Raising a lower bound with T1 and T2 operators, a few at a time: 6 electrons in 5 orbitals of hypofluorous acid with its O–F bond stretched to 2.30 Å

Hypofluorous acid (FHO, SMILES OF), with its O–F bond stretched from 1.39 to 2.30 Å. Bond lengths in Å: O–H 0.97. We keep 6 electrons in 5 atom-centred combinations of RHF/6-31G* orbitals, and freeze the other 12. They are 1 = sp(O→H), 2 = s(H), 3 = p(F), 4 = p(O→F), 5 = p(F→O).

Let a_p and b_p remove an up and a down electron from orbital p, and E_pq = a_p†a_q + b_p†b_q. Then H = Σ h_pq E_pq + ½ Σ (pq|rs) (E_pq E_rs − δ_qr E_ps) is defined by these rounded integrals, with h_pq = h_qp and (pq|rs) = (qp|rs) = (rs|pq). Any others are set to zero. That can drop small repulsion integrals, apart from their mean field, which we add to h. With that and the rounding, this H is only a model of the active space. Energies are in millihartree.
h11 = −2989, h22 = −2000, h33 = −3093, h44 = −2598, h55 = −3113, h12 = −487, h13 = −3, h14 = −72, h15 = −8, h23 = 3, h24 = −29, h25 = −2, h34 = 1, h35 = 2, h45 = 2
(11|11) = 1076, (11|22) = 551, (11|33) = 221, (11|44) = 780, (11|55) = 240, (22|22) = 781, (22|33) = 192, (22|44) = 422, (22|55) = 202, (33|33) = 914, (33|44) = 243, (33|55) = 806, (44|44) = 780, (44|55) = 268, (55|55) = 881
(12|12) = 20, (14|14) = 77, (24|24) = 7, (35|35) = 45, (45|45) = 4
(11|12) = 6, (11|13) = 5, (11|25) = −3, (11|45) = −18, (22|12) = 47, (22|13) = 2, (22|14) = −2, (22|23) = 2, (22|24) = −8, (22|25) = −7, (22|34) = −2, (22|35) = −3, (22|45) = −2, (33|14) = 12, (33|15) = 2, (33|24) = 11, (33|25) = −5, (33|45) = −14, (44|12) = −11, (44|13) = 2, (44|14) = 9, (44|24) = 6, (44|45) = −14, (55|14) = 14, (55|15) = 3, (55|24) = 12, (55|25) = −5, (55|45) = −13
(12|45) = 2, (14|15) = −3, (14|24) = 4, (14|45) = 3

E₀ is the lowest energy of this finite-basis H for 6 electrons with total spin 0. ⟨H⟩ is linear in the moments γ_pq = ⟨E_pq⟩ and Γ(pq|rs) = ⟨E_pq E_rs⟩ − δ_qr γ_ps, the spin-free one- and two-electron reduced density matrices (RDMs). As H is real, we can take the state to be real, with γ_pq = γ_qp and Γ(pq|rs) = Γ(rs|pq) = Γ(qp|sr). Minimizing ⟨H⟩ over all values of the moments that meet a chosen set of necessary conditions is a semidefinite program, and gives a lower bound (the variational 2-RDM method, or bootstrap).

Our operators are the excitations E_pq, the triplet excitations M_pq = √6 b_p†a_q, the singlet pairs S_pq = b_q a_p + b_p a_q, the triplet pairs T_pq = √6 a_q a_p, the hole pairs S† and T†, and c_p = √2 a_p and c†. The square roots only clear fractions. Averaging a state over all directions of its spin leaves γ and Γ unchanged, so we always do so, for trial states too. Then γ and Γ determine the averages of our operators' products, through ⟨a_p†a_q⟩ = γ_pq/2, ⟨a_p†b_r†b_s a_q⟩ = [2Γ(pq|rs) + Γ(ps|rq)]/6 and ⟨a_p†a_r†a_s a_q⟩ = [Γ(pq|rs) − Γ(ps|rq)]/6, and the same with a and b exchanged.

The N-representability conditions that we impose are:
- Sum rules, two for the number of electrons and one for the total spin: Σ γ_pp = 6, Σ_r Γ(pq|rr) = 5γ_pq and Σ_r Γ(pr|rq) = −γ_pq.
- The square O†O has ⟨O†O⟩ ≥ 0 for every real combination O of the operators in a chosen basis, so that their moment matrix ⟨A†B⟩ is positive semidefinite. It has a block for each type of operator, and the constant 1 counts as type E. Complete blocks give the P (S, T), Q (S†, T†) and G (E, M) conditions.

For a cubic operator O, the three-body terms cancel in the anticommutator {O†, O} = O†O + OO†, which we take as its square. So ⟨{O†, O}⟩ ≥ 0 is one more condition on the same moments (Erdahl). Cubic operators in the basis get blocks of their own, with entries ⟨{A†, B}⟩. The blocks Ec and Ma hold the products E_pq c_r (spin 1/2) and M_pq a_r (spin 3/2), and if complete they give the T2 condition. Sc and Ta hold S_pq c_r (spin 1/2) and T_pq a_r (spin 3/2), and give T1. Not all are independent, as S_pq c_r + S_qr c_p + S_rp c_q = 0. As in the T2′ condition, block Ec can also take linear operators L′ and L″, through ⟨(O + L′)†(O + L′) + (O + L″)(O + L″)†⟩ ≥ 0. We still write this as ⟨{O†, O}⟩, counting L′ and L″ among O's terms and marking them, as in c1′ and c1″.

This H is small enough to diagonalize, so we do that first. To make a trial state, we take the main kets of the exact lowest state, and optimize and round their amplitudes. This trial state, which we don't normalize, gives an upper bound. In its kets, pq creates the singlet pair a_p†b_q† + a_q†b_p†, and pp creates a_p†b_p†.
ψ = 200|11 33 45⟩ + 166|12 33 45⟩ + 86|22 33 45⟩ + 69|11 33 55⟩ + 43|12 33 55⟩ + 30|11 33 44⟩ + 25|12 33 44⟩ + 18|22 33 55⟩ + 14|22 33 44⟩ + 11|14 25 33⟩ − 6|11 25 33⟩ − 4|14 33 55⟩ − 4|15 33 44⟩ − 4|25 33 44⟩ − 4|33 44 55⟩ + 3|15 22 33⟩ + 2|11 24 33⟩ − 2|14 22 33⟩ − 2|24 33 55⟩
Its energy is U ≈ −11533.088, and its correlation energy, counted from the determinant of its most occupied natural orbitals, is 198. The orbitals hold 1.34, 0.66, 2.00, 0.97 and 1.03 electrons. By the gap we mean U minus the lower bound, and by a gain or loss a rise or fall of the lower bound. We also use E₀ to judge our progress and decide when to stop.

We start with every linear and quadratic operator in the basis. The bound is then −11535.981.

At each step we look for single operators or small groups that would rule out the current minimizer, and shortlist them, mainly by cheap estimates that use ψ. We try each candidate by solving again, and keep the one that raises the bound most per operator. Those that we show or work through are picked afterwards: the winner, and a sample that favours large gains and violations. Choices are made before rounding, and ties or very near ties are broken arbitrarily. Gains, losses and computed bounds follow from the rounded gaps, so a very small gain or loss shows as zero. Moments, matrix entries, weights and other diagnostics are each rounded from unrounded values, so they can disagree in the last digits, or show as zero when small. Numbers are computed in floating point unless they are called proved. Proved bounds are rounded outwards, and the windows between them come from the printed numbers, as do percentages. By the minimizer we mean the optimal moments, taken near their analytic centre if they aren't unique.

The dual solution is a certificate: it writes ⟨H⟩ as the bound plus nonnegative terms, such as weighted squares. A term's slack is its value in ψ, so the slacks add up to the gap and show where the bound, or ψ, falls short. In a tight certificate, an operator's square can therefore have a large weight only if the operator nearly annihilates ψ. A certificate's split into squares isn't unique, so squares that we quote in different places can come from different splits. If a square averages to −v at the minimizer, forcing it up to zero should raise the bound by about kv²/2, where k is its stiffness. A new operator often gains more than that, since it allows other squares too. One extra solve gives the stiffness of every square: 1/k = gᵀ(∇²Φ)⁻¹g, where g is the gradient of that average with respect to the independent moments, and Φ = −μ Σ log det is the interior-point solver's barrier, summed over the blocks and scalar inequalities, at the central path's point with μ = gap/200.

Step 1. The gap is 2.893. We try 22 candidates, and show 9.
Slack in each block or other part of the certificate, leaving out any that rounds to zero: E 1.43, M 0.47, S 0.10, S† 0.77, T† 0.12.
(a) The minimizer has Γ(55|55) = 0.090 (0.084 in ψ). For A = M54a5 and B = M11a4,
⟨{A†, A}⟩ = 3γ55 − Γ(44|55) − 2Γ(45|54) − 3Γ(55|55) = 0.002
⟨{A†, B}⟩ = Γ(11|55) + 2Γ(15|51) = 0.134, ⟨{B†, B}⟩ = 3γ11 − 3Γ(11|11) − Γ(11|44) − 2Γ(14|41) = 1.71
So O = A − 0.1B has ⟨{O†, O}⟩ = −0.0077, against 0.0046 in ψ.
Adding M11a4 and M54a5 would give the enlarged matrix the lowest eigenvalue −0.0085, whose eigenvector's square has stiffness 12000, which suggests a gain of 0.43. They gain 0.450, though neither helps alone.
(b) The minimizer has Γ(14|41) = −0.707 (−0.692 in ψ; coefficient 77 in ⟨H⟩, counting every term with this moment) and Γ(11|44) = 1.281 (1.287 in ψ). For A = S14c2 and B = S12c4,
⟨{A†, A}⟩ = 4 − 2γ11 − 2γ22 − 2γ44 + Γ(11|22) + 2Γ(11|44) + 2Γ(14|41) + Γ(22|44) = 0.392
⟨{A†, B}⟩ = −2 + γ11 + γ22 + γ44 − Γ(11|22) − Γ(11|44) − Γ(12|21) − Γ(14|41) + Γ(24|42) = −0.917, ⟨{B†, B}⟩ = 4 − 2γ11 − 2γ22 − 2γ44 + 2Γ(11|22) + Γ(11|44) + 2Γ(12|21) + Γ(22|44) = 2.101
So O = A + 0.43B has ⟨{O†, O}⟩ = −0.0081, against 0.0018 in ψ.
Adding S12c4 and S14c2 would give eigenvalue −0.0069 and stiffness 40000, so we expect 1.0. They gain 1.298, though neither helps alone.
(c) The minimizer has Γ(14|41) = −0.707 (−0.692 in ψ; coefficient 77 in ⟨H⟩) and Γ(11|44) = 1.281 (1.287 in ψ). For A = S14c2 and B = S24c1,
⟨{A†, A}⟩ = 4 − 2γ11 − 2γ22 − 2γ44 + Γ(11|22) + 2Γ(11|44) + 2Γ(14|41) + Γ(22|44) = 0.392
⟨{A†, B}⟩ = −2 + γ11 + γ22 + γ44 − Γ(11|44) + Γ(12|21) − Γ(14|41) − Γ(22|44) − Γ(24|42) = 0.525, ⟨{B†, B}⟩ = 4 − 2γ11 − 2γ22 − 2γ44 + Γ(11|22) + Γ(11|44) + 2Γ(22|44) + 2Γ(24|42) = 0.659
So O = A − 0.8B has ⟨{O†, O}⟩ = −0.026, against 0.0031 in ψ.
Adding S14c2 and S24c1 would give eigenvalue −0.016 and stiffness 7700, so we expect 1.0. They gain 1.298, though neither helps alone.
Gains from other candidates: E41c2 and E42c1 → 0.778; M11a5 and M22a5 → 0.647; M11a5, M22a5 and M44a5 → 0.803; S12c4 and S24c1 → 1.298; S12c5 and S25c1 → 0.495; S15c2 and S25c1 → 0.495.
We keep S12c4 and S14c2. To see why S14c2 and S12c4 go together, note that (S14c2)†|12 33 45⟩ = −0.5 (S12c4)†|12 33 45⟩ and (S14c2)†|14 25 33⟩ = (S12c4)†|12 33 45⟩. In ψ, |12 33 45⟩ and |14 25 33⟩ have amplitudes 166 and 11, so they cancel in the adjoint of S14c2 + 0.43 S12c4. Its square averages to 0.0018 in ψ, against 0.42 for S14c2 alone. The new certificate has S12c4 in the square of S14c2 + 0.45 S12c4, with weight 245.

Step 2. The gap is 1.595. We try 27 candidates, and show 12.
Terms with most slack, taking at most one from each block: the square of E44 + 0.21 E22 + 0.19 E11 − 1.48 + … with weight 306 has 0.44; the square of S14c2 + 0.45 S12c4 with weight 245 has 0.22; the square of S12† + 0.99 S11† + 0.81 S33† + 0.38 S22† + … with weight 41 has 0.18.
(a) The minimizer has Γ(12|21) = 0.5156 (0.5131 in ψ; coefficient 20 in ⟨H⟩) and Γ(24|42) = −0.2706 (−0.2730 in ψ; coefficient 7 in ⟨H⟩). For A = M22a4 and B = M11a4,
⟨{A†, A}⟩ = 3γ22 − 3Γ(22|22) − Γ(22|44) − 2Γ(24|42) = 1.4443
⟨{A†, B}⟩ = −Γ(11|22) − 2Γ(12|21) = −1.5494, ⟨{B†, B}⟩ = 3γ11 − 3Γ(11|11) − Γ(11|44) − 2Γ(14|41) = 1.6603
So O = A + 0.93B has ⟨{O†, O}⟩ = −0.0016, against 0.0025 in ψ.
Adding M11a4 and M22a4 would give eigenvalue −0.00088 and stiffness 81000, so we expect 0.031. They gain 0.030, though neither helps alone.
(b) The minimizer has Γ(12|44) = 0.891 (0.898 in ψ; coefficient −22 in ⟨H⟩) and Γ(12|54) = 0.445 (0.420 in ψ; coefficient 4 in ⟨H⟩). For A = M41a5, B = M42a5 and C = M42a4,
⟨{A†, A}⟩ = 3γ44 − 2Γ(11|44) + Γ(11|55) − Γ(14|41) − Γ(15|51) − 2Γ(44|55) − Γ(45|54) = 0.238
⟨{A†, B}⟩ = −2Γ(12|44) + Γ(12|55) − Γ(14|42) − Γ(15|52) = 0.087, ⟨{B†, B}⟩ = 3γ44 − 2Γ(22|44) + Γ(22|55) − Γ(24|42) − Γ(25|52) − 2Γ(44|55) − Γ(45|54) = 0.101
⟨{A†, C}⟩ = Γ(12|54) − Γ(14|52) = 0.654, ⟨{B†, C}⟩ = Γ(22|45) − Γ(24|52) − 3Γ(44|45) = −0.058, ⟨{C†, C}⟩ = 3γ44 − Γ(22|44) − 2Γ(24|42) − 3Γ(44|44) = 2.72
So O = A − 0.9B − 0.26C has ⟨{O†, O}⟩ = −0.020, against 0.0064 in ψ.
Adding M41a5, M42a4 and M42a5 would give eigenvalue −0.011 and stiffness 800, so we expect 0.048. They gain 0.041, though none of them helps alone.
(c) The minimizer has Γ(11|44) = 1.280 (1.287 in ψ) and Γ(14|45) = −0.056 (−0.024 in ψ; coefficient 6 in ⟨H⟩). For A = S14c2, B = S12c4 and C = S25c4,
⟨{A†, A}⟩ = 4 − 2γ11 − 2γ22 − 2γ44 + Γ(11|22) + 2Γ(11|44) + 2Γ(14|41) + Γ(22|44) = 0.4148
⟨{A†, B}⟩ = −2 + γ11 + γ22 + γ44 − Γ(11|22) − Γ(11|44) − Γ(12|21) − Γ(14|41) + Γ(24|42) = −0.9262, ⟨{B†, B}⟩ = 4 − 2γ11 − 2γ22 − 2γ44 + 2Γ(11|22) + Γ(11|44) + 2Γ(12|21) + Γ(22|44) = 2.068
⟨{A†, C}⟩ = γ15 − Γ(12|25) − Γ(14|45) − Γ(15|22) − Γ(15|44) = 0.044, ⟨{B†, C}⟩ = −2γ15 + 2Γ(12|25) + 2Γ(15|22) + Γ(15|44) = 0.009, ⟨{C†, C}⟩ = 4 − 2γ22 − 2γ44 − 2γ55 + Γ(22|44) + 2Γ(22|55) + 2Γ(25|52) + Γ(44|55) = 0.84
So O = A + 0.45B − 0.06C has ⟨{O†, O}⟩ = −0.0028, against 0.0012 in ψ.
Adding S25c4 would give eigenvalue −0.0022 and stiffness 83000, so we expect 0.20. It gains 0.350.
Gains from other candidates: S14c5, S44c1 and S44c2 → 0.593; S15c2 and S25c1 → 0.060; S22c1 → 0.098; S24c5 → 0.327; S44c1 → 0.307; S44c1, S44c2 and S45c1 → 0.557; S45c2 → 0.339; S55c1 → 0.047; S55c2 → 0.018.
We keep S25c4, which takes three electrons from s(H), p(O→F) and p(F→O).

Step 3. The gap is 1.245. We try 27 candidates, and show 7.
Slack by part: E 0.84, M 0.05, S 0.03, S† 0.22, T† 0.03, Sc 0.08.
(a) The minimizer has Γ(12|44) = 0.891 (0.898 in ψ; coefficient −22 in ⟨H⟩) and Γ(14|52) = −0.211 (−0.197 in ψ; coefficient 0 in ⟨H⟩). For A = S44c2, B = S44c1 and C = S14c5,
⟨{A†, A}⟩ = 8 − 4γ22 − 8γ44 + 4Γ(22|44) + 4Γ(44|44) = 0.319
⟨{A†, B}⟩ = −4γ12 + 4Γ(12|44) = −0.120, ⟨{B†, B}⟩ = 8 − 4γ11 − 8γ44 + 4Γ(11|44) + 4Γ(44|44) = 0.133
⟨{A†, C}⟩ = 2Γ(14|52) = −0.423, ⟨{B†, C}⟩ = 2γ45 + 2Γ(14|51) − 2Γ(44|45) = −0.048, ⟨{C†, C}⟩ = 4 − 2γ11 − 2γ44 − 2γ55 + 2Γ(11|44) + Γ(11|55) + 2Γ(14|41) + Γ(44|55) = 0.84
So O = A + 0.9B + 0.5C has ⟨{O†, O}⟩ = −0.045, against 0.0068 in ψ.
Adding S14c5, S44c1 and S44c2 would give eigenvalue −0.023 and stiffness 1300, so we expect 0.34. They gain 0.251, and separately they gain 0.002, 0.009 and 0.002.
(b) The minimizer has Γ(11|44) = 1.280 (1.287 in ψ). For A = S14c2, B = S12c4, C = S15c2 and D = S11c5,
⟨{A†, A}⟩ = 4 − 2γ11 − 2γ22 − 2γ44 + Γ(11|22) + 2Γ(11|44) + 2Γ(14|41) + Γ(22|44) = 0.41302
⟨{A†, B}⟩ = −2 + γ11 + γ22 + γ44 − Γ(11|22) − Γ(11|44) − Γ(12|21) − Γ(14|41) + Γ(24|42) = −0.92324, ⟨{B†, B}⟩ = 4 − 2γ11 − 2γ22 − 2γ44 + 2Γ(11|22) + Γ(11|44) + 2Γ(12|21) + Γ(22|44) = 2.06618
⟨{A†, C}⟩ = −2γ45 + 2Γ(11|45) + 2Γ(14|51) + Γ(22|45) = −0.0127, ⟨{B†, C}⟩ = γ45 − Γ(11|45) − Γ(14|51) + Γ(24|52) = 0.0083, ⟨{C†, C}⟩ = 4 − 2γ11 − 2γ22 − 2γ55 + Γ(11|22) + 2Γ(11|55) + 2Γ(15|51) + Γ(22|55) = 0.63
⟨{A†, D}⟩ = 2Γ(14|52) = −0.4228, ⟨{B†, D}⟩ = 2Γ(12|54) = 0.9012, ⟨{C†, D}⟩ = 2γ12 − 2Γ(11|12) + 2Γ(15|52) = −0.43, ⟨{D†, D}⟩ = 8 − 8γ11 − 4γ55 + 4Γ(11|11) + 4Γ(11|55) = 2.02
So O = A + 0.44B + 0.03C + 0.02D has ⟨{O†, O}⟩ = −0.00015, against 0.00083 in ψ.
Adding S11c5 and S15c2 would give eigenvalue −0.00053 and stiffness 840000, so we expect 0.12. They gain 0.131, and separately they gain 0.060 and 0.029.
Gains from other candidates: M41a2 and M51a2 → 0.031; S22c1 → 0.015; S44c1 → 0.009; S44c1, S44c2 and S45c1 → 0.222; S44c5 → 0.001.
We keep S14c5, S44c1 and S44c2.

Step 4. The gap is 0.994. We try 29 candidates, and show 10.
Terms with most slack: the square of S12† + 0.9 S11† − 0.85 S44† + 0.67 S33† + … with weight 28 has 0.20; the square of E44 − 0.69 E11 + 0.6 E12 − 0.52 + … with weight 78 has 0.18; the square of S14c2 + 0.45 S12c4 − 0.25 S44c2 − 0.16 S44c1 + … with weight 116 has 0.08.
(a) The minimizer has Γ(14|25) = 0.017 (0.006 in ψ; coefficient 0 in ⟨H⟩) and Γ(14|24) = −0.0047 (−0.0018 in ψ; coefficient 8 in ⟨H⟩). For A = S11c2, B = S44c1, C = S44c2 and D = S14c5,
⟨{A†, A}⟩ = 8 − 8γ11 − 4γ22 + 4Γ(11|11) + 4Γ(11|22) = 0.0032
⟨{A†, B}⟩ = −4Γ(14|24) = 0.0190, ⟨{B†, B}⟩ = 8 − 4γ11 − 8γ44 + 4Γ(11|44) + 4Γ(44|44) = 0.138
⟨{A†, C}⟩ = 4Γ(14|14) = −0.0255, ⟨{B†, C}⟩ = −4γ12 + 4Γ(12|44) = −0.106, ⟨{C†, C}⟩ = 8 − 4γ22 − 8γ44 + 4Γ(22|44) + 4Γ(44|44) = 0.309
⟨{A†, D}⟩ = 2Γ(14|25) = 0.034, ⟨{B†, D}⟩ = 2γ45 + 2Γ(14|51) − 2Γ(44|45) = −0.040, ⟨{C†, D}⟩ = 2Γ(14|52) = −0.404, ⟨{D†, D}⟩ = 4 − 2γ11 − 2γ44 − 2γ55 + 2Γ(11|44) + Γ(11|55) + 2Γ(14|41) + Γ(44|55) = 0.843
So O = A − 0.7B − 0.6C − 0.4D has ⟨{O†, O}⟩ = −0.012, against 0.0088 in ψ.
Adding S11c2 would give eigenvalue −0.0067 and stiffness 4200, so we expect 0.094. It gains 0.131.
(b) The minimizer has Γ(11|55) = 1.391 (1.384 in ψ). For A = M51a2 and B = M12a4,
⟨{A†, A}⟩ = 3γ55 + Γ(11|22) − 2Γ(11|55) − Γ(12|21) − Γ(15|51) − 2Γ(22|55) − Γ(25|52) = 0.0011
⟨{A†, B}⟩ = 3Γ(14|15) = 0.062, ⟨{B†, B}⟩ = 3γ11 − 2Γ(11|22) − 2Γ(11|44) − Γ(12|21) − Γ(14|41) + Γ(22|44) − Γ(24|42) = 1.51
So O = A − 0.04B has ⟨{O†, O}⟩ = −0.0014, against 0.0018 in ψ.
Adding M12a4 and M51a2 would give eigenvalue −0.0014 and stiffness 10000, so we expect 0.010. They gain 0.010, though neither helps alone.
Gains from other candidates: S11c4, S22c4 and S44c5 → 0.134; S11c4 and S44c5 → 0.101; S22c1 → 0.035; S22c4 → 0.054; S22c5 → 0.050; S44c5 → 0.017; S55c1 → 0.027; S55c2 → 0.047.
We keep S11c2, which takes three electrons from sp(O→H) and s(H).

Step 5. The gap is 0.863. We try 27 candidates, and show 8.
Slack by part: E 0.29, M 0.03, S 0.03, S† 0.38, T† 0.03, Sc 0.10.
(a) The minimizer has Γ(11|55) = 1.391 (1.384 in ψ). For A = M51a2, B = M54a5 and C = M42a4,
⟨{A†, A}⟩ = 3γ55 + Γ(11|22) − 2Γ(11|55) − Γ(12|21) − Γ(15|51) − 2Γ(22|55) − Γ(25|52) = 0.0009
⟨{A†, B}⟩ = Γ(14|25) − Γ(15|24) = −0.0026, ⟨{B†, B}⟩ = 3γ55 − Γ(44|55) − 2Γ(45|54) − 3Γ(55|55) = 0.010
⟨{A†, C}⟩ = 2Γ(14|45) + Γ(15|44) = −0.043, ⟨{B†, C}⟩ = Γ(24|55) + 2Γ(25|54) = −0.078, ⟨{C†, C}⟩ = 3γ44 − Γ(22|44) − 2Γ(24|42) − 3Γ(44|44) = 2.72
So O = A + 0.4B + 0.03C has ⟨{O†, O}⟩ = −0.0016, against 0.00069 in ψ.
Adding M42a4, M51a2 and M54a5 would give eigenvalue −0.0014 and stiffness 14000, so we expect 0.014. They gain 0.016, though none of them helps alone.
(b) The minimizer has Γ(45|45) = 0.0449 (0.0427 in ψ; coefficient 4 in ⟨H⟩). For A = S44c2, B = S44c1, C = S55c2 and D = S14c5,
⟨{A†, A}⟩ = 8 − 4γ22 − 8γ44 + 4Γ(22|44) + 4Γ(44|44) = 0.3087
⟨{A†, B}⟩ = −4γ12 + 4Γ(12|44) = −0.1043, ⟨{B†, B}⟩ = 8 − 4γ11 − 8γ44 + 4Γ(11|44) + 4Γ(44|44) = 0.1366
⟨{A†, C}⟩ = 4Γ(45|45) = 0.1796, ⟨{B†, C}⟩ = 0, ⟨{C†, C}⟩ = 8 − 4γ22 − 8γ55 + 4Γ(22|55) + 4Γ(55|55) = 0.1398
⟨{A†, D}⟩ = 2Γ(14|52) = −0.4036, ⟨{B†, D}⟩ = 2γ45 + 2Γ(14|51) − 2Γ(44|45) = −0.039, ⟨{C†, D}⟩ = −2Γ(12|45) − 2Γ(15|42) = −0.324, ⟨{D†, D}⟩ = 4 − 2γ11 − 2γ44 − 2γ55 + 2Γ(11|44) + Γ(11|55) + 2Γ(14|41) + Γ(44|55) = 0.841
So O = A + 0.8B − 0.7C + 0.25D has ⟨{O†, O}⟩ = −0.0051, against 0.0061 in ψ.
Adding S55c2 would give eigenvalue −0.0036 and stiffness 2900, so we expect 0.019. It gains 0.063.
Gains from other candidates: S11c4 → 0.014; S11c4, S22c4 and S44c5 → 0.075; S22c1 → 0.007; S22c5 → 0.054; S44c5 → 0.024; S55c1 → 0.041.
We keep S55c2, which takes three electrons from s(H) and p(F→O).

Step 6. The gap is 0.800. We try 33 candidates, and show 6.
add | lowest eigenvector of the enlarged matrix | eigenvalue −v | eigenvector's square in ψ | k | kv²/2 | gain
S11c4, S22c4 | 0.8 S14c2 + 0.3 S11c4 − 0.3 S22c4 + 0.2 S11c2 + … | −0.0045 | 0.00060 | 1200 | 0.012 | 0.060
S11c4, S22c4, S44c5 | 0.7 S14c2 + 0.5 S44c5 + 0.3 S11c4 − 0.3 S22c4 + … | −0.0070 | 0.00085 | 1400 | 0.034 | 0.089
S15c2 | 0.6 S14c2 − 0.5 S44c2 + 0.5 S11c2 + 0.012 S15c2 + … | −0.000089 | 0.00056 | 360000 | 0.001 | 0.012
S22c1, S22c5 | 0.8 S22c1 + 0.4 S14c2 − 0.3 S11c2 + 0.2 S12c4 + … | −0.0016 | 0.00022 | 24000 | 0.031 | 0.121
S22c1, S22c5, S55c1 | 0.8 S22c1 + 0.4 S14c2 − 0.3 S44c1 − 0.2 S11c2 + … | −0.0020 | 0.00021 | 10000 | 0.020 | 0.135
S22c5 | 0.8 S14c2 + 0.4 S12c4 − 0.3 S44c2 + 0.013 S22c5 + … | −0.00026 | 0.00021 | 660000 | 0.022 | 0.061
We keep S22c5, which takes three electrons from s(H) and p(F→O). The new certificate has S22c5 in the square of S14c2 + 0.45 S12c4 − 0.07 S44c2 + 0.012 S22c5 + …, with weight 257.

Step 7. The gap is 0.739. We try 32 candidates, and show 6.
Terms with most slack: the square of S44† + 0.32 S11† + 0.32 S45† + 0.16 S14† + … with weight 67 has 0.24; the square of E22 + 0.88 E12 − 0.43 E11 − 0.39 E44 + … with weight 254 has 0.13.
add | eigenvector | −v | in ψ | k | kv²/2 | gain
S11c4 | 0.7 S44c2 + 0.6 S11c2 + 0.3 S44c1 + 0.05 S11c4 + … | −0.0023 | 0.0010 | 9600 | 0.025 | 0.033
S11c4, S22c4 | 0.7 S14c2 + 0.5 S11c4 − 0.5 S22c4 + 0.2 S44c2 + … | −0.0057 | 0.00082 | 720 | 0.012 | 0.048
S11c4, S22c4, S44c5 | 0.6 S14c2 + 0.5 S44c5 + 0.4 S11c4 − 0.4 S22c4 + … | −0.0086 | 0.00078 | 950 | 0.035 | 0.083
S22c1 | 0.8 S22c1 + 0.4 S14c2 − 0.3 S11c2 + 0.1 S12c4 + … | −0.0016 | 0.00019 | 24000 | 0.031 | 0.060
S22c4 | 0.7 S44c2 + 0.6 S11c2 + 0.3 S44c1 + 0.05 S22c4 + … | −0.0021 | 0.0011 | 10000 | 0.022 | 0.030
S22c4, S25c1 | 0.6 S11c2 + 0.6 S44c2 + 0.2 S44c1 − 0.2 S55c2 + … | −0.0032 | 0.00017 | 11000 | 0.056 | 0.094
We keep S22c1, which takes three electrons from sp(O→H) and s(H). The new certificate has S22c1 in the square of S22c1 − 0.22 S11c2 − 0.13 S44c1 + 0.13 S14c2 + …, with weight 87, and its cross terms with S22c1 supply −152 of the coefficient −974 of γ12 in ⟨H⟩.

Step 8. The gap is 0.679. We try 42 candidates, and show 9.
add | eigenvector | −v | in ψ | k | kv²/2 | gain
S11c4, S22c4 | 0.7 S14c2 + 0.5 S11c4 − 0.5 S22c4 + 0.1 S11c2 + … | −0.0067 | 0.00077 | 720 | 0.016 | 0.061
S11c5, S22c4 | 0.7 S44c2 + 0.6 S11c2 + 0.2 S14c5 + 0.2 S44c1 + … | −0.0028 | 0.00026 | 13000 | 0.051 | 0.088
S11c5, S25c1 | 0.7 S25c1 + 0.4 S11c5 − 0.4 S22c5 + 0.2 S11c2 + … | −0.0068 | 0.00021 | 750 | 0.017 | 0.025
S15c4 | 0.8 S44c2 − 0.4 S11c2 − 0.3 S55c2 + 0.3 S15c4 + … | −0.0021 | 0.0012 | 9000 | 0.020 | 0.049
S15c4, S24c5 | 0.6 S44c2 − 0.5 S25c4 − 0.4 S22c1 + 0.3 S15c4 + … | −0.0041 | 0.00051 | 1900 | 0.016 | 0.075
S24c5 | 0.9 S22c1 + 0.4 S25c4 − 0.3 S24c5 − 0.2 S44c2 + … | −0.0016 | 0.00021 | 9500 | 0.012 | 0.035
S44c5 | 0.7 S44c5 + 0.6 S14c2 + 0.3 S12c4 + 0.2 S44c1 + … | −0.0022 | 0.00027 | 8700 | 0.021 | 0.048
S45c1 | 0.7 S44c2 − 0.4 S11c2 − 0.3 S55c2 − 0.2 S45c1 + … | −0.0019 | 0.0010 | 13000 | 0.023 | 0.049
S45c2 | 0.8 S22c1 + 0.5 S25c4 − 0.2 S44c2 + 0.2 S45c2 + … | −0.0013 | 0.00016 | 20000 | 0.017 | 0.035
We keep S15c4, which takes three electrons from sp(O→H), p(O→F) and p(F→O).

Step 9. The gap is 0.630. We try 41 candidates, and show 9.
Slack by part: E 0.21, M 0.01, S 0.02, S† 0.32, T† 0.03, Sc 0.04.
add | eigenvector | −v | in ψ | k | kv²/2 | gain
M41a2, M41a4 | M41a2 + 0.03 M41a4 | −0.00015 | 0.00062 | 88000 | 0.001 | 0.001
S11c4 | 0.7 S44c2 + 0.5 S11c2 + 0.3 S14c5 + 0.05 S11c4 + … | −0.0023 | 0.0011 | 7300 | 0.019 | 0.033
S11c4, S22c4 | 0.6 S14c2 + 0.4 S11c4 − 0.4 S22c4 + 0.3 S44c2 + … | −0.0045 | 0.00028 | 1100 | 0.011 | 0.055
S11c4, S22c4, S44c5 | 0.6 S14c2 + 0.4 S44c5 + 0.4 S11c4 − 0.4 S22c4 + … | −0.0055 | 0.00021 | 1300 | 0.020 | 0.076
S11c4, S25c1 | 0.6 S11c2 + 0.6 S44c2 + 0.4 S14c5 + 0.2 S44c1 + … | −0.0035 | 0.00021 | 5600 | 0.034 | 0.080
S15c2, S25c1 | 0.7 S25c1 − 0.5 S15c2 − 0.4 S14c2 + 0.2 S44c2 + … | −0.0027 | 0.00049 | 3800 | 0.014 | 0.027
S22c4, S25c1 | 0.7 S11c2 + 0.6 S44c2 + 0.4 S14c5 + 0.2 S44c1 + … | −0.0035 | 0.00023 | 5700 | 0.035 | 0.082
S24c5 | 0.9 S22c1 + 0.3 S25c4 − 0.3 S44c2 − 0.3 S24c5 + … | −0.0014 | 0.00018 | 8700 | 0.009 | 0.026
S44c5 | 0.7 S44c5 + 0.6 S14c2 + 0.3 S12c4 − 0.2 S11c2 + … | −0.0017 | 0.00032 | 6600 | 0.010 | 0.023
We keep S22c4 and S25c1.

Step 10. The gap is 0.548. We try 40 candidates, and show 8.
add | eigenvector | −v | in ψ | k | kv²/2 | gain
M22a4, M42a4, M54a5 | M54a5 + 0.07 M22a4 + 0.03 M42a4 | −0.0031 | 0.00049 | 3300 | 0.016 | 0.014
M22a4, M52a5, M54a5 | M54a5 + 0.07 M22a4 − 0.03 M52a5 | −0.0030 | 0.00056 | 3300 | 0.015 | 0.014
M22a4, M54a5 | M54a5 + 0.07 M22a4 | −0.0010 | 0.0027 | 2900 | 0.001 | 0.002
S11c4 | 0.6 S14c2 − 0.5 S22c4 + 0.5 S11c4 − 0.2 S22c1 + … | −0.0032 | 0.00022 | 1000 | 0.005 | 0.031
S11c4, S44c5 | 0.7 S44c5 + 0.4 S11c4 − 0.4 S22c4 + 0.3 S14c2 + … | −0.0058 | 0.00020 | 1500 | 0.025 | 0.041
S11c5 | 0.7 S25c1 + 0.5 S11c5 − 0.4 S22c5 + 0.2 S22c1 + … | −0.0034 | 0.00019 | 850 | 0.005 | 0.009
S12c5 | 0.8 S25c1 + 0.4 S44c2 + 0.3 S12c5 + 0.3 S22c1 + … | −0.0018 | 0.00007 | 9200 | 0.015 | 0.020
S15c2 | 0.7 S25c1 − 0.5 S15c2 + 0.4 S44c2 + 0.2 S22c1 + … | −0.0033 | 0.00019 | 3000 | 0.016 | 0.020
We keep S11c4, which takes three electrons from sp(O→H) and p(O→F).

Step 11. The gap is 0.517. We try 38 candidates, and show 8.
Terms with most slack: the square of E44 + 0.76 E11 − 0.5 E12 − 1.76 + … with weight 151 has 0.12; the square of S44† + 0.74 S55† + 0.42 S45† − 0.4 S33† + … with weight 29 has 0.10.
(a) The minimizer has γ55 = 1.035 (1.031 in ψ) and Γ(25|52) = −0.3896 (−0.3865 in ψ; coefficient 0 in ⟨H⟩). For A = S25c1, B = S12c5, C = S15c4 and D = S11c4,
⟨{A†, A}⟩ = 4 − 2γ11 − 2γ22 − 2γ55 + Γ(11|22) + Γ(11|55) + 2Γ(22|55) + 2Γ(25|52) = 0.42117
⟨{A†, B}⟩ = −2 + γ11 + γ22 + γ55 − Γ(11|22) − Γ(12|21) + Γ(15|51) − Γ(22|55) − Γ(25|52) = −0.93210, ⟨{B†, B}⟩ = 4 − 2γ11 − 2γ22 − 2γ55 + 2Γ(11|22) + Γ(11|55) + 2Γ(12|21) + Γ(22|55) = 2.0682
⟨{A†, C}⟩ = γ24 + Γ(12|41) − Γ(24|55) − Γ(25|54) = 0.0594, ⟨{B†, C}⟩ = γ24 − Γ(11|24) − Γ(12|41) + Γ(25|54) = −0.041, ⟨{C†, C}⟩ = 4 − 2γ11 − 2γ44 − 2γ55 + Γ(11|44) + 2Γ(11|55) + 2Γ(15|51) + Γ(44|55) = 1.05
⟨{A†, D}⟩ = −2Γ(12|45) − 2Γ(15|42) = −0.330, ⟨{B†, D}⟩ = 2Γ(12|45) = 0.689, ⟨{C†, D}⟩ = −4γ15 + 4Γ(11|15) + 2Γ(15|44) = 0.00, ⟨{D†, D}⟩ = 8 − 8γ11 − 4γ44 + 4Γ(11|11) + 4Γ(11|44) = 1.85
So O = A + 0.45B − 0.04C + 0.01D has ⟨{O†, O}⟩ = −0.00072, against 0.00022 in ψ.
Adding S12c5 would give eigenvalue −0.0014 and stiffness 14000, so we expect 0.014. It gains 0.027.
(b) The minimizer has Γ(55|55) = 0.094 (0.084 in ψ). For A = M54a5, B = M22a4 and C = M42a4,
⟨{A†, A}⟩ = 3γ55 − Γ(44|55) − 2Γ(45|54) − 3Γ(55|55) = 0.0067
⟨{A†, B}⟩ = Γ(22|55) + 2Γ(25|52) = −0.099, ⟨{B†, B}⟩ = 3γ22 − 3Γ(22|22) − Γ(22|44) − 2Γ(24|42) = 1.45
⟨{A†, C}⟩ = Γ(24|55) + 2Γ(25|54) = −0.074, ⟨{B†, C}⟩ = 3γ24 − 3Γ(22|24) − 3Γ(24|44) = −0.05, ⟨{C†, C}⟩ = 3γ44 − Γ(22|44) − 2Γ(24|42) − 3Γ(44|44) = 2.73
So O = A + 0.07B + 0.03C has ⟨{O†, O}⟩ = −0.0022, against 0.00050 in ψ.
Adding M22a4, M42a4 and M54a5 would give eigenvalue −0.0022 and stiffness 4200, so we expect 0.010. They gain 0.009, though none of them helps alone.
Gains from other candidates: S11c5 → 0.004; S15c2 → 0.027; S24c5 → 0.003; S33c1 → 0.004; S44c5 → 0.010; S45c2 → 0.003.
We keep S12c5, which takes three electrons from sp(O→H), s(H) and p(F→O). Note that S25c1|12 33 45⟩ = −0.5 S12c5|12 33 45⟩ and S25c1|14 25 33⟩ = S12c5|12 33 45⟩. In ψ, |12 33 45⟩ and |14 25 33⟩ have amplitudes 166 and 11, so they cancel in S25c1 + 0.43 S12c5. Its square averages to 0.0029 in ψ, against 0.42 for S25c1 alone. The new certificate has S12c5 in the square of S25c1 + 0.45 S12c5 + 0.16 S11c2 − 0.08 S12c4 + …, with weight 43, and its cross terms with S12c5 supply −3.1 of the coefficient −4 of Γ(22|45) in ⟨H⟩.

Step 12. The gap is 0.490. We try 34 candidates, and show 6.
add | eigenvector | −v | in ψ | k | kv²/2 | gain
S11c3, S12c3, S22c3 | 0.7 S22c3 − 0.6 S12c3 − 0.2 S22c4 + 0.2 S11c4 + … | −0.0027 | 0.00012 | 320 | 0.001 | 0.007
S11c5 | 0.6 S44c2 − 0.4 S11c5 + 0.4 S22c5 + 0.4 S11c2 + … | −0.0013 | 0.00017 | 14000 | 0.012 | 0.027
S12c3, S22c3, S23c1 | 0.7 S22c3 − 0.3 S25c1 − 0.3 S22c4 − 0.3 S11c2 + … | −0.0023 | 0.00090 | 580 | 0.002 | 0.007
S24c5 | 0.6 S44c2 + 0.6 S22c1 + 0.3 S11c2 − 0.1 S24c5 + … | −0.00026 | 0.00013 | 79000 | 0.003 | 0.007
S44c5 | 0.6 S44c5 + 0.5 S11c4 − 0.5 S22c4 − 0.3 S12c4 + … | −0.0015 | 0.00024 | 2600 | 0.003 | 0.006
S45c2 | 0.6 S44c2 + 0.6 S22c1 + 0.3 S11c2 + 0.1 S45c2 + … | −0.00026 | 0.00013 | 82000 | 0.003 | 0.007
We keep S11c5, which takes three electrons from sp(O→H) and p(F→O). The new certificate has S11c5 in the square of S14c2 + 0.58 S12c4 − 0.33 S44c2 + 0.24 S11c5 + …, with weight 84.

Step 13. The gap is 0.463. We try 39 candidates, and show 5.
Slack by part: E 0.110, M 0.057, S 0.011, S† 0.243, T† 0.005, Sc 0.037.
Gains from some candidates: S12c3 and S22c3 → 0.008; S24c5 → 0.006; S33c2 → 0.003; S44c5 → 0.007; S45c2 → 0.006.
A larger group can help where its members can't. So when progress is slow, we may also add many of a block's operators at once, and repeatedly drop those that the certificate needs least. Of the groups along the way that are small enough for one step (never over 14) and keep over 15% of the gain that the pruning starts with, we take the one that gains most per operator. Blocks that are hardly violated or lack fewer than four operators are left out. A dash means that the operators added gain too little to be worth pruning, or that pruning left no such group. In block Ec the pruning starts from only 64 of the missing operators.
block | lowest eigenvalue if complete | missing operators | gain from all | group left by pruning | its gain | per operator
Ec | −0.0089 | 135 | 0.408 | E11c1, E14c2, E21c4, E33c4, E33c5, E41c2, E51c5, E54c4, E54c5, E55c5, c5′, c5″ | 0.154 | 0.013
Ma | −0.0036 | 50 | 0.077 | M12a3, M12a4, M12a5, M21a3, M21a4, M21a5, M22a4, M41a2, M42a4, M43a5, M51a2, M53a4, M54a5 | 0.020 | 0.0015
Sc | −0.0036 | 34 | 0.057 | S44c5, S45c2 | 0.018 | 0.0090
We keep E11c1, E14c2, E21c4, E33c4, E33c5, E41c2, E51c5, E54c4, E54c5, E55c5, c5′ and c5″.

Step 14. The gap is 0.309. We try 51 candidates, and show 6.
Terms with most slack: the square of c5″ + 0.61 c5′ − 0.36 E55c5 − 0.31 E33c5 + … with weight 850 has 0.08; the square of M34 − 0.11 M35 − 0.04 M32 + … with weight 59 has 0.05.
add | eigenvector | −v | in ψ | k | kv²/2 | gain
E41c4, E44c5 | 0.8 c5″ − 0.4 E55c5 + 0.3 c5′ − 0.3 E33c5 + … | −0.000056 | 0.00027 | 4200000 | 0.007 | 0.025
M32a3, M33a4 | M33a4 + 0.2 M32a3 | −0.00041 | 0 | 15000 | 0.001 | 0.002
S24c5 | 0.5 S22c1 + 0.5 S44c2 + 0.3 S44c1 − 0.2 S24c5 + … | −0.00066 | 0.000038 | 21000 | 0.005 | 0.010
S33c2 | 0.6 S25c1 + 0.4 S11c5 − 0.4 S22c5 − 0.009 S33c2 + … | −0.00022 | 0.00047 | 74000 | 0.002 | 0.005
S44c5 | 0.7 S44c5 + 0.6 S44c2 + 0.2 S14c5 − 0.2 S25c4 + … | −0.0027 | 0.00035 | 3200 | 0.012 | 0.022
S55c1 | 0.8 S25c1 − 0.3 S22c1 − 0.3 S22c5 − 0.2 S55c1 + … | −0.00060 | 0.00018 | 23000 | 0.004 | 0.013
We keep S44c5, which takes three electrons from p(O→F) and p(F→O).

Step 15. The gap is 0.287. We try 52 candidates, and show 9.
Slack by part: E 0.045, M 0.065, S 0.006, S† 0.064, T† 0.002, Ec 0.084, Sc 0.021.
add | eigenvector | −v | in ψ | k | kv²/2 | gain
E11c4 | 0.8 c5″ + 0.5 c5′ − 0.3 E55c5 + 0.009 E11c4 + … | −0.000021 | 0.00010 | 18000000 | 0.004 | 0.014
E41c4 | 0.8 c5″ + 0.5 c5′ − 0.3 E55c5 − 0.005 E41c4 + … | −0.000013 | 0.000053 | 220000000 | 0.019 | 0.017
E43c3 | 0.8 c5″ + 0.5 c5′ − 0.3 E55c5 − 0.004 E43c3 + … | −0.000013 | 0.000069 | 200000000 | 0.017 | 0.016
M32a3, M33a4 | M33a4 + 0.2 M32a3 | −0.00036 | 0 | 21000 | 0.001 | 0.002
S12c3 | 0.8 S22c1 + 0.2 S22c4 − 0.2 S11c2 − 0.004 S12c3 + … | −0.000029 | 0.000047 | 800000 | <0.001 | 0.001
S12c3, S22c3 | 0.5 S22c1 − 0.5 S22c3 + 0.5 S11c2 + 0.3 S12c3 + … | −0.0014 | 0.00086 | 1800 | 0.002 | 0.008
S14c3, S44c3, S45c3 | 0.6 S44c3 − 0.5 S22c4 + 0.4 S11c4 − 0.2 S12c4 + … | −0.0020 | 0.00042 | 95 | <0.001 | 0.003
S33c2 | 0.6 S25c1 − 0.4 S44c2 + 0.4 S22c1 − 0.008 S33c2 + … | −0.00017 | 0.00034 | 170000 | 0.002 | 0.005
S33c4 | 0.8 S44c5 + 0.3 S22c1 + 0.3 S11c2 + 0.015 S33c4 + … | −0.00049 | 0.0011 | 45000 | 0.005 | 0.011
We keep E41c4, which takes two electrons from sp(O→H) and p(O→F) and puts one into p(O→F).

Step 16. The gap is 0.270. We try 52 candidates, and show 8.
add | eigenvector | −v | in ψ | k | kv²/2 | gain
E22c4 | 0.8 c5″ + 0.5 c5′ − 0.3 E55c5 − 0.009 E22c4 + … | −0.000023 | 0.000092 | 16000000 | 0.004 | 0.015
E43c3 | 0.8 c5″ + 0.5 c5′ − 0.3 E55c5 − 0.004 E43c3 + … | −0.000013 | 0.000062 | 210000000 | 0.018 | 0.016
M32a3, M33a4 | M33a4 + 0.2 M32a3 | −0.00040 | 0 | 21000 | 0.002 | 0.002
S12c3, S22c3 | 0.5 S22c1 + 0.5 S11c2 − 0.5 S22c3 − 0.3 S44c2 + … | −0.0013 | 0.00079 | 2200 | 0.002 | 0.009
S12c3, S22c3, S24c5 | 0.6 S22c1 − 0.5 S22c3 + 0.5 S11c2 + 0.3 S12c3 + … | −0.0018 | 0.00078 | 910 | 0.001 | 0.018
S33c1 | 0.5 S25c1 − 0.5 S44c2 + 0.3 S11c5 − 0.006 S33c1 + … | −0.00022 | 0.00043 | 140000 | 0.003 | 0.006
S33c4 | 0.9 S44c5 + 0.3 S22c1 + 0.3 S11c2 + 0.016 S33c4 + … | −0.00048 | 0.0011 | 44000 | 0.005 | 0.011
S35c4 | 0.6 S11c2 + 0.5 S22c1 + 0.3 S44c5 − 0.003 S35c4 + … | −0.0000070 | 0.000054 | 650000 | <0.001 | 0.000
We keep E43c3, which takes two electrons from p(F) and puts one into p(O→F).

In tables, O combines the new operators, and perhaps some already in the basis, so that its square has a negative average at the minimizer.

Steps 17 to 19, showing only what we keep:
step | gap | add | O | ⟨{O†, O}⟩ | in ψ | gain
17 | 0.254 | E11c4 | (no short one found with round coefficients and a sizeable violation) | – | – | 0.019
18 | 0.235 | E25c4, E44c5 | (no short one found with round coefficients and a sizeable violation) | – | – | 0.028
19 | 0.207 | E21c5 | (no short one found with round coefficients and a sizeable violation) | – | – | 0.013

With 35 operators added, the bound is −11533.282 and the gap is 0.194. We stop here, because little is left to gain in this way.

To judge what completing one block would gain, we can add up kv²/2 over the negative eigenvectors that it would have at the last minimizer:
block | lowest eigenvalue | Σ kv²/2 | gain
Ec | −0.0046 | 0.033 | 0.139
Ma | −0.0022 | 0.009 | 0.042
Sc | −0.0028 | 0.006 | 0.039
Ta | 0 | 0 | 0.000
Completing every cubic block would leave a gap of 0.054.

To see which of the first 18 choices still matter, we take each out of the final basis in turn:
operators | gain when added | loss if removed now
S12c4, S14c2 | 1.298 | 0.828
S25c4 | 0.350 | 0.032
S14c5, S44c1, S44c2 | 0.251 | 0.483
S11c2 | 0.131 | 0.150
S55c2 | 0.063 | 0.011
S22c5 | 0.061 | 0.001
S22c1 | 0.060 | 0.059
S15c4 | 0.049 | 0.005
S22c4, S25c1 | 0.082 | 0.060
S11c4 | 0.031 | 0.013
S12c5 | 0.027 | 0.025
S11c5 | 0.027 | 0.003
E11c1, E14c2, E21c4, E33c4, E33c5, E41c2, E51c5, E54c4, E54c5, E55c5, c5′, c5″ | 0.154 | 0.262
S44c5 | 0.022 | 0.023
E41c4 | 0.017 | 0.013
E43c3 | 0.016 | 0.023
E11c4 | 0.019 | 0.032
E25c4, E44c5 | 0.028 | 0.028

The sum-of-squares certificate for the conditions that we chose, rounded to rational numbers and verified in exact arithmetic, proves E₀ ≥ −11533.283. These are some of its main squares:
weight | operator | slack
196 | E12 − 0.89 E11 + 0.72 E22 + 0.67 + … | 0.031
388 | c5″ + 0.53 c5′ − 0.41 E55c5 − 0.38 E33c5 + … | 0.080
211 | S14c2 + 0.44 S12c4 + 0.06 S22c1 + 0.03 S11c5 + … | 0.004
47 | S25c1 + 0.47 S12c5 + 0.19 S11c4 − 0.18 S22c4 + … | 0.002
14 | S44c2 + 0.5 S44c1 + 0.44 S14c5 + 0.36 S44c5 + … | 0.004
7.9 | S22c4 − 0.99 S11c4 + 0.69 S12c4 − 0.13 S12c5 + … | 0.001
The operator E12 − 0.7 E11 takes an electron from the antibonding combination of s(H) and sp(O→H), φ2 − 0.7φ1 (where φ_p is orbital p), which holds only 0.018 electrons. So its square averages to only 0.033 in ψ, against 1.2 for E12 alone.

With the trial state, we have proved −11533.283 ≤ E₀ ≤ −11533.088, a window of 0.195, or 0.10% of ψ's correlation energy. Our earlier diagonalization gave E₀ ≈ −11533.140, so the lower bound is off by 0.143 and the upper by 0.052.